# Bounds from the two-particle reduced Hamiltonian: 5 electrons in 4 orbitals of NO at 1.16 Å

NO, with its nuclei 1.16 Å apart along z. We keep 5 electrons in 4 localized ROHF/cc-pVDZ orbitals of the doublet, and freeze the other 10. Filled in the mean field: 1 = sp(O), 2 = πy(N–O). Half filled: 3 = πx*(N–O). Empty: 4 = πy*(N–O).

H = Σ h_pq E_pq + ½ Σ (pq|rs) (E_pq E_rs − δ_qr E_ps), where E_pq = a†_p↑ a_q↑ + a†_p↓ a_q↓. It is defined by these rounded integrals, in units of 5 millihartree, with h_pq = h_qp and (pq|rs) = (qp|rs) = (rs|pq). Any others are zero.
h11 = −689, h22 = −574, h33 = −457, h44 = −465, h24 = 75
(11|11) = 180, (11|22) = 119, (11|33) = 92, (11|44) = 101, (22|22) = 122, (22|33) = 101, (22|44) = 114, (33|33) = 120, (33|44) = 112, (44|44) = 125
(12|12) = 14, (13|13) = 9, (14|14) = 11, (23|23) = 3, (24|24) = 35, (34|34) = 5
(11|24) = −41, (22|24) = −15, (33|24) = 10, (44|24) = 7
(12|14) = −12, (23|34) = 1

Proved bounds are rounded outwards, and the gaps between them come from the printed numbers. Means, estimates and other approximate numbers below are rounded one at a time, so a list of them can miss its exact total in the last digit, and one that shows as zero may just be small. The bounds and gains that are used to compare choices come from unrounded coefficients, so a proof with rounded ones can differ from them. Choices that are combined are tuned again together, so their gains do not simply add.

The aim is to bound the lowest energy E of 5 electrons from below, with a proof that diagonalizes only a two-particle matrix.

## A trial state

H is small enough to diagonalize numerically, so we use the ground state and its energy to choose a short trial state, allowing up to nine configurations and 36 determinants in all. For an upper bound, mix these configurations, where |22↑0⟩ means a†_1↑ a†_1↓ a†_2↑ a†_2↓ a†_3↑ acting on the vacuum, and so on:
φ1 = |22↑0⟩
φ2 = |20↑2⟩
φ3 = |2↑↑↓⟩ + |2↑↓↑⟩ − 2|2↓↑↑⟩
The determinant |22↑0⟩ has the energy −2·689 − 2·574 − 457 + 180 + 122 + 4·119 + 2·92 + 2·101 − 2·14 − 9 − 3 = −1859. By the Slater–Condon rules, the lower triangle of ⟨φi|H + 1859|φj⟩ is
φ1: 0
φ2: 35, 175
φ3: 3, −66, 576
Take ψ = 50 φ1 − 10 φ2 − φ3. Then ⟨ψ|H + 1859|ψ⟩ = −18544 and ⟨ψ|ψ⟩ = 2606, so E ≤ −1859 − 18544/2606 ≤ −1866.11.

## Putting every pair in the lowest pair state

Each of N particles belongs to N − 1 pairs, so H is the sum over all pairs of M/(N − 1), where M = h(1) + h(2) + (N − 1) v(1, 2) is Coleman's reduced Hamiltonian for two particles, and v is the repulsion. If M's lowest eigenvalue is m, then M − m is a sum of projectors on pair states, each of which contributes the square of an operator that removes a pair. There are N(N − 1)/2 pairs, so E ≥ N m/2.

Write s12 for the singlet pair state of orbitals 1 and 2, t12 for their triplets, and so on. The diagonal of M is 2 h_pp + (N − 1)(pp|pp) for s_pp, and h_pp + h_qq + (N − 1)((pp|qq) ± (pq|pq)) for s_pq and t_pq. All eigenvalues below include the off-diagonal elements too, and were bounded in exact arithmetic.

With N = 5 electrons, the diagonal is
s11 −658, s12 −731, s13 −742, s14 −706, s22 −660, s23 −615, s24 −443, s33 −434, s34 −454, s44 −430
t12 −843, t13 −814, t14 −794, t23 −639, t24 −723, t34 −494
Its lowest singlet and triplet eigenvalues are at least −856.07 and −866.27, so E ≥ −2.5·866.27 = −2165.675.

The same can be done with the 3 holes. The completely filled state has the energy −1421. Holes repel each other as electrons do, and their one-particle matrix is minus the Fock matrix of that state, h′_pq = −h_pq − Σ_r (2 (pq|rr) − (pr|rq)):
h′11 = −81, h′22 = −164, h′33 = −256, h′44 = −263, h′24 = −16

With N = 3 holes, the diagonal is
s11 198, s12 21, s13 −135, s14 −120, s22 −84, s23 −212, s24 −129, s33 −272, s34 −285, s44 −276
t12 −35, t13 −171, t14 −164, t23 −224, t24 −269, t34 −305
Its lowest singlet and triplet eigenvalues are at least −302.66 and −305.05, so E ≥ −1421 − 1.5·305.05 = −1878.575.

Holes do better, so go on with holes. The bound is still about 12.5 below the upper bound.

## Limits on how the pairs can be distributed

From now on let s12 and t12 also stand for the mean numbers of hole pairs in those states, and n1 for the mean number of holes in orbital 1. Counting pairs gives 2 n1 = 2 s11 + Σ_q (s1q + t1q), over q ≠ 1. The bound lets all 3 pairs sit in one state, which fermions can't do. None of these quantities can be negative:
- 1.5 − Σ s, summed over all singlet states, which is half the excess of the total spin squared over its least value.
- 1 − n_p + s_pp, 2 − n_p − n_q + 2 s_pq and 6 − 3 n_p − 3 n_q + 2 t_pq, from squaring the operators that add a pair of holes (the D condition).
- n_p − 2 s_pp, n_p + s_pq − t_pq and 3 n_p − 3 s_pq − t_pq, from squaring the operators that flip a spin in p, or move a particle from p to q without or with a spin matrix (the G condition).
Subtracting any positive multiples of them from H only lowers it, and changes only the diagonal of M and a constant. Subtracting x s_pq or x t_pq lowers that element by 2x, and subtracting x n_p lowers each element by x for each of its particles in p.

Optimizing all 45 quantities together shows that they could raise the bound to about −1870.54 (computed, not proved), and we look for a short proof that comes close to that. We add a few quantities at a time, and stop when the rest would close little of the gap to the upper bound.

## Round 1

The bound so far would be reached by about these numbers of pairs, after sharing out any under 0.1 among the rest:
t34 = 3
They imply n ≈ (0.00, 0.00, 1.50, 1.50), against (0.00, 0.08, 1.00, 1.92) in ψ. By itself a quantity can help only if it is negative for these numbers, and it can be used most heavily if it is nearly zero in ψ. Each table has a selection of the quantities not yet subtracted. Of those that are clearly negative, it has up to seven that are most negative compared with their effect on M, and any with Σ s. Of those that are clearly positive, it has the one that is smallest in ψ. The last column is what each quantity would add alone, with the best multiples (computed, not proved).

| quantity | for these numbers | in ψ | gain |
| --- | --- | --- | --- |
| 1.5 − Σ s | 1.50 | 0.00 | 0.0 |
| 1 − n3 + s33 | −0.50 | 0.00 | 1.2 |
| 1 − n4 + s44 | −0.50 | 0.04 | 1.2 |
| 2 − n3 − n4 + 2 s34 | −1.00 | 0.04 | 4.9 |
| n3 + s34 − t34 | −1.50 | 0.04 | 3.2 |
| n4 + s34 − t34 | −1.50 | 0.96 | 1.3 |

Optimizing these together, and leaving out those that add little, leads us to subtract
3.4(2 − n3 − n4 + 2 s34) + 1.5(n3 + s34 − t34)

This leaves the constant 6.8 to pay, and the diagonal of M becomes
s11 198, s12 21, s13 −133.1, s14 −116.6, s22 −84, s23 −210.1, s24 −125.6, s33 −268.2, s34 −296.3, s44 −269.2
t12 −35, t13 −169.1, t14 −160.6, t23 −222.1, t24 −265.6, t34 −296.7
Its lowest singlet and triplet eigenvalues are at least −296.75 and −296.76, so E ≥ −1421 − 1.5·296.76 − 6.8 = −1872.94.

## Round 2

The bound so far would be reached by about these numbers of pairs, after sharing out any under 0.1 among the rest:
s22 = 0.12, s34 = 0.45, s44 = 0.96, t34 = 1.47
They imply n ≈ (0.00, 0.12, 0.96, 1.92).

| quantity | for these numbers | in ψ | gain |
| --- | --- | --- | --- |
| n2 − 2 s22 | −0.12 | 0.00 | 1.6 |
| n2 + s23 − t23 | 0.12 | 0.04 | 0.0 |
| 6 − 3 n2 − 3 n4 + 2 t24 | −0.12 | 0.00 | 0.0 |

Optimizing these together with the ones subtracted earlier, and leaving out those that add little, leads us to subtract, in all,
20.7(n2 − 2 s22) + 4.9(n3 + s34 − t34)

This leaves the constant 0 to pay, and the diagonal of M becomes
s11 198, s12 0.3, s13 −139.9, s14 −120, s22 −42.6, s23 −237.6, s24 −149.7, s33 −281.8, s34 −299.7, s44 −276
t12 −55.7, t13 −175.9, t14 −164, t23 −249.6, t24 −289.7, t34 −300.1
Its lowest singlet and triplet eigenvalues are at least −300.28 and −300.18, so E ≥ −1421 − 1.5·300.28 = −1871.42.

## Round 3

This round allows every quantity subtracted earlier, including any since left out. With those, the best bound would be reached by about these numbers of pairs, after sharing out any under 0.1 among the rest:
s34 = 0.74, t34 = 2.26
They imply n ≈ (0.00, 0.00, 1.50, 1.50).

| quantity | for these numbers | in ψ | gain |
| --- | --- | --- | --- |
| 1.5 − Σ s | 0.76 | 0.00 | 0.0 |
| 1 − n3 + s33 | −0.50 | 0.00 | 0.5 |
| 1 − n4 + s44 | −0.50 | 0.04 | 0.7 |

Optimizing these together with the ones subtracted earlier, and leaving out those that add little, leads us to subtract, in all,
30.9(n2 − 2 s22) + 6.4(1 − n4 + s44) + 4.8(2 − n3 − n4 + 2 s34)

This leaves the constant 16 to pay, and the diagonal of M becomes
s11 198, s12 −9.9, s13 −130.2, s14 −108.8, s22 −22.2, s23 −238.1, s24 −148.7, s33 −262.4, s34 −288.2, s44 −266.4
t12 −65.9, t13 −166.2, t14 −152.8, t23 −250.1, t24 −288.7, t34 −289
Its lowest singlet and triplet eigenvalues are at least −289.1 and −289.11, so E ≥ −1421 − 1.5·289.11 − 16 = −1870.665.

## Where the slack is

As we saw, all the quantities together give about −1870.54. They only change the diagonal of M. The full D, Q and G conditions, whose squares also mix different orbitals, would give about −1866.64 with the same limit on the spin (both computed, not proved).

The lower bound is at most 4.56 below the upper bound. Evaluating each nonnegative part in ψ shows where that slack lies.

| part | slack |
| --- | --- |
| 30.9(n2 − 2 s22) | 0.07 |
| 6.4(1 − n4 + s44) | 0.25 |
| 4.8(2 − n3 − n4 + 2 s34) | 0.18 |
| the pairs above the lowest eigenvalue of M | 4.05 |
| rounding of the total and of the rows above | 0.01 |

## Result

So, rounding outwards, −1870.67 ≤ E ≤ −1866.11 is proved for this Hamiltonian. The window is 4.56 wide (about 23 millihartree). Diagonalizing in floating point gives E ≈ −1866.35, which isn't part of the proof.

# The same method for 5 electrons in 4 orbitals of NO at 1.95 Å

NO, with its nuclei 1.95 Å apart along z. We keep 5 electrons in 4 localized ROHF/cc-pVDZ orbitals of the doublet, and freeze the other 10. Filled in the mean field: 1 = s(O), 2 = py(O). Half filled: 3 = px(N). Empty: 4 = py(N).

H = Σ h_pq E_pq + ½ Σ (pq|rs) (E_pq E_rs − δ_qr E_ps), where E_pq = a†_p↑ a_q↑ + a†_p↓ a_q↓. It is defined by these rounded integrals, in units of 5 millihartree, with h_pq = h_qp and (pq|rs) = (qp|rs) = (rs|pq). Any others are zero.
h11 = −721, h22 = −579, h33 = −334, h44 = −336, h24 = 32
(11|11) = 161, (11|22) = 151, (11|33) = 53, (11|44) = 54, (22|22) = 153, (22|33) = 53, (22|44) = 55, (33|33) = 144, (33|44) = 129, (44|44) = 143
(12|12) = 30, (14|14) = 1, (24|24) = 4, (34|34) = 7
(11|24) = −15, (22|24) = −15, (33|24) = 9, (44|24) = 11
(12|14) = −5, (23|34) = 1

The aim is to bound the lowest energy E of 5 electrons from below, with a proof that diagonalizes only a two-particle matrix.

## A trial state

H is small enough to diagonalize numerically, so we use the ground state and its energy to choose a short trial state, allowing up to nine configurations and 36 determinants in all. For an upper bound, mix these configurations, where |220↑⟩ means a†_1↑ a†_1↓ a†_2↑ a†_2↓ a†_4↑ acting on the vacuum, and so on:
φ1 = |220↑⟩
φ2 = |2↑02⟩
The determinant |220↑⟩ has the energy −2·721 − 2·579 − 336 + 161 + 153 + 4·151 + 2·54 + 2·55 − 2·30 − 1 − 4 = −1865. By the Slater–Condon rules, the lower triangle of ⟨φi|H + 1865|φj⟩ is
φ1: 0
φ2: −3, 68
Take ψ = 20 φ1 + φ2. Then ⟨ψ|H + 1865|ψ⟩ = −52 and ⟨ψ|ψ⟩ = 401, so E ≤ −1865 − 52/401 ≤ −1865.12.

## Putting every pair in the lowest pair state

All eigenvalues below include the off-diagonal elements too, and were bounded in exact arithmetic.

With N = 5 electrons, the diagonal is
s11 −798, s12 −576, s13 −843, s14 −837, s22 −546, s23 −701, s24 −679, s33 −92, s34 −126, s44 −100
t12 −816, t13 −843, t14 −845, t23 −701, t24 −711, t34 −182
Its lowest singlet and triplet eigenvalues are at least −846.88 and −847.07, so E ≥ −2.5·847.07 = −2117.675.

The same can be done with the 3 holes. The completely filled state has the energy −1443. Holes repel each other as electrons do, and their one-particle matrix is minus the Fock matrix of that state, h′_pq = −h_pq − Σ_r (2 (pq|rr) − (pr|rq)):
h′11 = 75, h′22 = −58, h′33 = −273, h′44 = −271, h′24 = −20

With N = 3 holes, the diagonal is
s11 472, s12 379, s13 −92, s14 −86, s22 190, s23 −225, s24 −211, s33 −258, s34 −272, s44 −256
t12 259, t13 −92, t14 −90, t23 −225, t24 −227, t34 −300
Its lowest singlet and triplet eigenvalues are at least −272 and −300.22, so E ≥ −1443 − 1.5·300.22 = −1893.33.

Holes do better, so go on with holes. The bound is still about 28.2 below the upper bound.

## Limits on how the pairs can be distributed

From now on let s12 and t12 also stand for the mean numbers of hole pairs in those states, and n1 for the mean number of holes in orbital 1. Counting pairs gives 2 n1 = 2 s11 + Σ_q (s1q + t1q), over q ≠ 1. None of these quantities can be negative:
- 1.5 − Σ s, summed over all singlet states, which is half the excess of the total spin squared over its least value.
- 1 − n_p + s_pp, 2 − n_p − n_q + 2 s_pq and 6 − 3 n_p − 3 n_q + 2 t_pq, from squaring the operators that add a pair of holes (the D condition).
- n_p − 2 s_pp, n_p + s_pq − t_pq and 3 n_p − 3 s_pq − t_pq, from squaring the operators that flip a spin in p, or move a particle from p to q without or with a spin matrix (the G condition).
Subtracting x s_pq or x t_pq lowers that element by 2x, and subtracting x n_p lowers each element by x for each of its particles in p.

Optimizing all 45 quantities together shows that they could raise the bound to about −1871.71 (computed, not proved), and we look for a short proof that comes close to that.

## Round 1

The bound so far would be reached by about these numbers of pairs, after sharing out any under 0.1 among the rest:
t34 = 3
They imply n ≈ (0.00, 0.00, 1.50, 1.50), against (0.00, 0.00, 2.00, 1.00) in ψ. The last column is what each quantity would add alone, with the best multiples (computed, not proved).

| quantity | for these numbers | in ψ | gain |
| --- | --- | --- | --- |
| 1.5 − Σ s | 1.50 | 0.00 | 0.0 |
| 1 − n3 + s33 | −0.50 | 0.00 | 14.6 |
| 1 − n4 + s44 | −0.50 | 0.00 | 14.4 |
| 2 − n3 − n4 + 2 s34 | −1.00 | 0.00 | 7.0 |
| n3 + s34 − t34 | −1.50 | 1.00 | 10.5 |
| n4 + s34 − t34 | −1.50 | 0.00 | 10.6 |

Optimizing these together, and leaving out those that add little, leads us to subtract
29.1(1 − n3 + s33) + 7(2 − n3 − n4 + 2 s34)

This leaves the constant 43.1 to pay, and the diagonal of M becomes
s11 472, s12 379, s13 −55.9, s14 −79, s22 190, s23 −188.9, s24 −204, s33 −244, s34 −256.9, s44 −242
t12 259, t13 −55.9, t14 −83, t23 −188.9, t24 −220, t34 −256.9
Its lowest singlet and triplet eigenvalues are at least −257.12 and −257.14, so E ≥ −1443 − 1.5·257.14 − 43.1 = −1871.81.

## Where the slack is

As we saw, all the quantities together give about −1871.71. They only change the diagonal of M. The full D, Q and G conditions, whose squares also mix different orbitals, would give about −1865.14 with the same limit on the spin (both computed, not proved).

The lower bound is at most 6.69 below the upper bound.

| part | slack |
| --- | --- |
| 29.1(1 − n3 + s33) | 0.00 |
| 7(2 − n3 − n4 + 2 s34) | 0.00 |
| the pairs above the lowest eigenvalue of M | 6.68 |
| rounding of the total and of the rows above | 0.01 |

## Result

So −1871.81 ≤ E ≤ −1865.12 is proved for this Hamiltonian. The window is 6.69 wide (about 33 millihartree). Diagonalizing in floating point gives E ≈ −1865.14, which isn't part of the proof.

# The same method for 5 electrons in 5 orbitals of the radical O=C=[C]F

The radical C₂FO (SMILES O=C=[C]F, with its heavy atoms numbered from the left). It lies in the xy plane. Bond lengths in Å: O–C2 1.17; C2–C3 1.28. We keep 5 electrons in 5 localized ROHF/6-31G* orbitals of the doublet, and freeze the other 24. Filled in the mean field: 1 = sp(O), 2 = π(C2–C3). Half filled: 3 = pz(O) − pz(C2) − pz(C3). Empty: 4 = outer π(C2–C3), 5 = outer sp(O). Outer orbitals lie beyond the valence shells.

H = Σ h_pq E_pq + ½ Σ (pq|rs) (E_pq E_rs − δ_qr E_ps), where E_pq = a†_p↑ a_q↑ + a†_p↓ a_q↓. It is defined by these rounded integrals, in units of 10 millihartree, with h_pq = h_qp and (pq|rs) = (qp|rs) = (rs|pq). Any others are zero.
h11 = −252, h22 = −186, h33 = −184, h44 = −80, h55 = −76, h12 = −1, h14 = 1, h15 = 29, h24 = 21
(11|11) = 89, (11|22) = 22, (11|33) = 31, (11|44) = 19, (11|55) = 72, (22|22) = 52, (22|33) = 42, (22|44) = 44, (22|55) = 21, (33|33) = 44, (33|44) = 37, (33|55) = 27, (44|44) = 42, (44|55) = 18, (55|55) = 64
(13|13) = 2, (15|15) = 16, (23|23) = 2, (24|24) = 7, (34|34) = 1, (35|35) = 1
(11|14) = −1, (11|15) = −23, (11|24) = −2, (11|45) = 2, (22|15) = −1, (22|24) = −10, (22|45) = −1, (33|15) = −4, (33|24) = −8, (44|15) = −1, (44|24) = −6, (44|45) = −1, (55|14) = −1, (55|15) = −15, (55|24) = −1, (55|45) = 1
(14|15) = 1, (23|34) = −1

The aim is to bound the lowest energy E of 5 electrons from below, with a proof that diagonalizes only a two-particle matrix.

## A trial state

H is small enough to diagonalize numerically, so we use the ground state and its energy to choose a short trial state, allowing up to nine configurations and 36 determinants in all. For an upper bound, mix these configurations, where |22↑00⟩ means a†_1↑ a†_1↓ a†_2↑ a†_2↓ a†_3↑ acting on the vacuum, and so on:
φ1 = |22↑00⟩
φ2 = |02↑02⟩
φ3 = |20↑20⟩
The determinant |22↑00⟩ has the energy −2·252 − 2·186 − 184 + 89 + 52 + 4·22 + 2·31 + 2·42 − 2 − 2 = −689. By the Slater–Condon rules, the lower triangle of ⟨φi|H + 689|φj⟩ is
φ1: 0
φ2: 16, 316
φ3: 7, 0, 181
Take ψ = 20 φ1 − φ2 − φ3. Then ⟨ψ|H + 689|ψ⟩ = −423 and ⟨ψ|ψ⟩ = 402, so E ≤ −689 − 423/402 ≤ −690.05.

## Putting every pair in the lowest pair state

All eigenvalues below include the off-diagonal elements too, and were bounded in exact arithmetic.

With N = 5 electrons, the diagonal is
s11 −148, s12 −350, s13 −304, s14 −256, s15 24, s22 −164, s23 −194, s24 −62, s25 −178, s33 −192, s34 −112, s35 −148, s44 8, s45 −84, s55 104
t12 −350, t13 −320, t14 −256, t15 −104, t23 −210, t24 −118, t25 −178, t34 −120, t35 −156, t45 −84
Its lowest singlet and triplet eigenvalues are at least −355.38 and −355.36, so E ≥ −2.5·355.38 = −888.45.

The same can be done with the 5 holes. The completely filled state has the energy 9. Holes repel each other as electrons do, and their one-particle matrix is minus the Fock matrix of that state, h′_pq = −h_pq − Σ_r (2 (pq|rr) − (pr|rq)):
h′11 = −107, h′22 = −115, h′33 = −128, h′44 = −190, h′55 = −247, h′12 = 1, h′14 = 2, h′15 = 21, h′24 = 16, h′45 = −1

With N = 5 holes, the diagonal is
s11 142, s12 −134, s13 −103, s14 −221, s15 −2, s22 −22, s23 −67, s24 −101, s25 −278, s33 −80, s34 −166, s35 −263, s44 −212, s45 −365, s55 −238
t12 −134, t13 −119, t14 −221, t15 −130, t23 −83, t24 −157, t25 −278, t34 −174, t35 −271, t45 −365
Its lowest singlet and triplet eigenvalues are at least −369.11 and −368.61, so E ≥ 9 − 2.5·369.11 = −913.775.

Electrons do better, so go on with electrons. The bound is still about 198.4 below the upper bound.

## Limits on how the pairs can be distributed

From now on let s12 and t12 also stand for the mean numbers of electron pairs in those states, and n1 for the mean number of electrons in orbital 1. Counting pairs gives 4 n1 = 2 s11 + Σ_q (s1q + t1q), over q ≠ 1. The bound lets all 10 pairs sit in one state, which fermions can't do. None of these quantities can be negative:
- 4 − Σ s, summed over all singlet states, which is half the excess of the total spin squared over its least value.
- 1 − n_p + s_pp, 2 − n_p − n_q + 2 s_pq and 6 − 3 n_p − 3 n_q + 2 t_pq, from squaring the operators that add a pair of electrons (the Q condition).
- n_p − 2 s_pp, n_p + s_pq − t_pq and 3 n_p − 3 s_pq − t_pq, from squaring the operators that flip a spin in p, or move a particle from p to q without or with a spin matrix (the G condition).
Subtracting x s_pq or x t_pq lowers that element by 4x, and subtracting x n_p lowers each element by x for each of its particles in p.

Optimizing all 71 quantities together shows that they could raise the bound to about −710.89 (computed, not proved), and we look for a short proof that comes close to that.

## Round 1

The bound so far would be reached by about these numbers of pairs, after sharing out any under 0.1 among the rest:
s12 = 9.62, s14 = 0.18, s25 = 0.2
They imply n ≈ (2.45, 2.46, 0.00, 0.05, 0.05), against (2.00, 2.00, 1.00, 0.00, 0.00) in ψ. That puts more than two electrons in orbitals 1 and 2. The last column is what each quantity would add alone, with the best multiples (computed, not proved).

| quantity | for these numbers | in ψ | gain |
| --- | --- | --- | --- |
| 4 − Σ s | −6.00 | 0.00 | 0.0 |
| 1 − n1 + s11 | −1.45 | 0.00 | 83.8 |
| n1 − 2 s11 | 2.45 | 0.00 | 0.0 |
| 1 − n2 + s22 | −1.46 | 0.00 | 50.5 |
| 6 − 3 n1 − 3 n2 + 2 t12 | −8.72 | 0.00 | 0.0 |
| 3 n1 − 3 s12 − t12 | −21.51 | 0.01 | 19.4 |
| 3 n2 − 3 s12 − t12 | −21.50 | 0.01 | 53.9 |
| 6 − 3 n2 − 3 n5 + 2 t25 | −1.52 | 0.01 | 11.6 |

Optimizing these together, and leaving out those that add little, leads us to subtract
181.2(1 − n1 + s11) + 55(n1 − 2 s11) + 20.4(1 − n2 + s22)

This leaves the constant 201.6 to pay, and the diagonal of M becomes
s11 −180.4, s12 −203.4, s13 −177.8, s14 −129.8, s15 150.2, s22 −204.8, s23 −173.6, s24 −41.6, s25 −157.6, s33 −192, s34 −112, s35 −148, s44 8, s45 −84, s55 104
t12 −203.4, t13 −193.8, t14 −129.8, t15 22.2, t23 −189.6, t24 −97.6, t25 −157.6, t34 −120, t35 −156, t45 −84
Its lowest singlet and triplet eigenvalues are at least −217.51 and −216.92, so E ≥ −2.5·217.51 − 201.6 = −745.375.

## Round 2

The bound so far would be reached by about these numbers of pairs, after sharing out any under 0.1 among the rest:
s11 = 1.01, s12 = 5.88, s14 = 0.15, s22 = 1.47, s25 = 1.1, s33 = 0.39
They imply n ≈ (2.01, 2.48, 0.20, 0.04, 0.28).

| quantity | for these numbers | in ψ | gain |
| --- | --- | --- | --- |
| 4 − Σ s | −6.00 | 0.00 | 1.3 |
| 1 − n3 + s33 | 1.20 | 0.00 | 0.0 |
| 6 − 3 n1 − 3 n2 + 2 t12 | −7.48 | 0.00 | 0.9 |
| 3 n1 − 3 s12 − t12 | −11.60 | 0.01 | 1.9 |
| 3 n2 − 3 s12 − t12 | −10.20 | 0.01 | 1.4 |
| 6 − 3 n2 − 3 n3 + 2 t23 | −2.03 | 0.01 | 12.8 |
| 6 − 3 n2 − 3 n5 + 2 t25 | −2.27 | 0.01 | 1.9 |
| 3 n5 − 3 s25 − t25 | −2.48 | 0.00 | 3.6 |

Optimizing these together with the ones subtracted earlier, and leaving out those that add little, leads us to subtract, in all,
159.9(1 − n1 + s11) + 52.2(n1 − 2 s11) + 36.4(1 − n2 + s22) + 9(6 − 3 n2 − 3 n3 + 2 t23) + 3.6(3 n5 − 3 s25 − t25)

This leaves the constant 250.3 to pay, and the diagonal of M becomes
s11 −154.6, s12 −178.9, s13 −169.3, s14 −148.3, s15 120.9, s22 −182.8, s23 −103.6, s24 1.4, s25 −82.2, s33 −138, s34 −85, s35 −131.8, s44 8, s45 −94.8, s55 82.4
t12 −178.9, t13 −185.3, t14 −148.3, t15 −7.1, t23 −191.6, t24 −54.6, t25 −111, t34 −93, t35 −139.8, t45 −94.8
Its lowest singlet and triplet eigenvalues are at least −192.43 and −192.43, so E ≥ −2.5·192.43 − 250.3 = −731.375.

## Round 3

The bound so far would be reached by about these numbers of pairs, after sharing out any under 0.1 among the rest:
s11 = 1.03, s12 = 0.46, s22 = 1.35, t12 = 4.87, t14 = 0.72, t23 = 0.88, t25 = 0.57, t45 = 0.12
They imply n ≈ (2.03, 2.37, 0.22, 0.21, 0.17).

| quantity | for these numbers | in ψ | gain |
| --- | --- | --- | --- |
| 4 − Σ s | 1.16 | 0.00 | 0.0 |
| 2 − n1 − n2 + 2 s12 | −1.48 | 0.00 | 0.2 |
| n1 + s12 − t12 | −2.38 | 0.00 | 0.5 |
| n2 + s12 − t12 | −2.04 | 0.00 | 0.4 |
| 6 − 3 n1 − 3 n3 + 2 t13 | −0.74 | 0.01 | 0.6 |
| n4 + s14 − t14 | −0.51 | 0.00 | 0.5 |
| n3 + s23 − t23 | −0.66 | 0.00 | 3.9 |
| 6 − 3 n2 − 3 n4 + 2 t24 | −1.74 | 0.00 | 2.5 |

Optimizing these together with the ones subtracted earlier, and leaving out those that add little, leads us to subtract, in all,
199.3(1 − n1 + s11) + 68.8(n1 − 2 s11) + 30.3(1 − n2 + s22) + 2.2(n4 + s14 − t14) + 10.7(6 − 3 n2 − 3 n3 + 2 t23) + 9.9(n3 + s23 − t23) + 2.6(3 n5 − 3 s25 − t25)

This leaves the constant 293.8 to pay, and the diagonal of M becomes
s11 −133.8, s12 −157.1, s13 −151.3, s14 −136.5, s15 146.7, s22 −160.4, s23 −149, s24 −1.8, s25 −92.2, s33 −147.6, s34 −92, s35 −133.6, s44 3.6, s45 −94, s55 88.4
t12 −157.1, t13 −167.3, t14 −118.9, t15 18.7, t23 −171.4, t24 −57.8, t25 −113, t34 −100, t35 −141.6, t45 −94
Its lowest singlet and triplet eigenvalues are at least −173.32 and −173.32, so E ≥ −2.5·173.32 − 293.8 = −727.1.

## Round 4

The bound so far would be reached by about these numbers of pairs, after sharing out any under 0.1 among the rest:
s11 = 1.02, s12 = 0.98, s14 = 0.17, s22 = 0.76, s25 = 0.11, s33 = 0.26, t12 = 3.06, t13 = 1.48, t14 = 0.34, t23 = 0.75, t25 = 0.69, t35 = 0.25, t45 = 0.13
They imply n ≈ (2.02, 1.78, 0.75, 0.16, 0.30).

| quantity | for these numbers | in ψ | gain |
| --- | --- | --- | --- |
| 4 − Σ s | 0.70 | 0.00 | 0.0 |
| n2 + s12 − t12 | −0.30 | 0.00 | 0.0 |
| 3 n2 − 3 s12 − t12 | −0.67 | 0.01 | 0.1 |
| 2 − n1 − n3 + 2 s13 | −0.77 | 0.00 | 1.5 |
| n3 + s13 − t13 | −0.73 | 0.00 | 0.9 |
| 6 − 3 n1 − 3 n5 + 2 t15 | −0.94 | 0.00 | 11.2 |
| 2 − n2 − n3 + 2 s23 | −0.53 | 0.00 | 1.9 |
| n5 + s25 − t25 | −0.29 | 0.00 | 0.3 |

Optimizing these together with the ones subtracted earlier, and leaving out those that add little, leads us to subtract, in all,
14(4 − Σ s) + 81.3(1 − n1 + s11) + 26.1(1 − n2 + s22) + 6.4(n2 + s12 − t12) + 9.1(2 − n1 − n3 + 2 s13) + 10.1(n4 + s14 − t14) + 16.6(6 − 3 n1 − 3 n5 + 2 t15) + 8.9(2 − n2 − n3 + 2 s23) + 9.4(n5 + s25 − t25)

This leaves the constant 299 to pay, and the diagonal of M becomes
s11 −136.8, s12 −150.8, s13 −162.6, s14 −110.3, s15 260.6, s22 −155.2, s23 −162.6, s24 12.5, s25 −90.6, s33 −100, s34 −48.1, s35 −33.6, s44 43.8, s45 2.3, s55 240.8
t12 −155.6, t13 −161.8, t14 −85.5, t15 −56.2, t23 −163.4, t24 −99.5, t25 −71.4, t34 −112.1, t35 −97.6, t45 −53.7
Its lowest singlet and triplet eigenvalues are at least −165.14 and −165.19, so E ≥ −2.5·165.19 − 299 = −711.975.

## Where the slack is

As we saw, all the quantities together give about −710.89. They only change the diagonal of M. The full D, Q and G conditions, whose squares also mix different orbitals, would give about −690.14 with the same limit on the spin (both computed, not proved).

The lower bound is at most 21.93 below the upper bound.

| part | slack |
| --- | --- |
| 14(4 − Σ s) | 0.00 |
| 81.3(1 − n1 + s11) | 0.20 |
| 26.1(1 − n2 + s22) | 0.06 |
| 6.4(n2 + s12 − t12) | 0.03 |
| 9.1(2 − n1 − n3 + 2 s13) | 0.02 |
| 10.1(n4 + s14 − t14) | 0.00 |
| 16.6(6 − 3 n1 − 3 n5 + 2 t15) | 0.00 |
| 8.9(2 − n2 − n3 + 2 s23) | 0.02 |
| 9.4(n5 + s25 − t25) | 0.00 |
| the pairs above the lowest eigenvalue of M | 21.58 |
| rounding of the total and of the rows above | 0.02 |

## Result

So, rounding outwards, −711.98 ≤ E ≤ −690.05 is proved for this Hamiltonian. The window is 21.93 wide (about 219 millihartree). Diagonalizing in floating point gives E ≈ −690.12, which isn't part of the proof.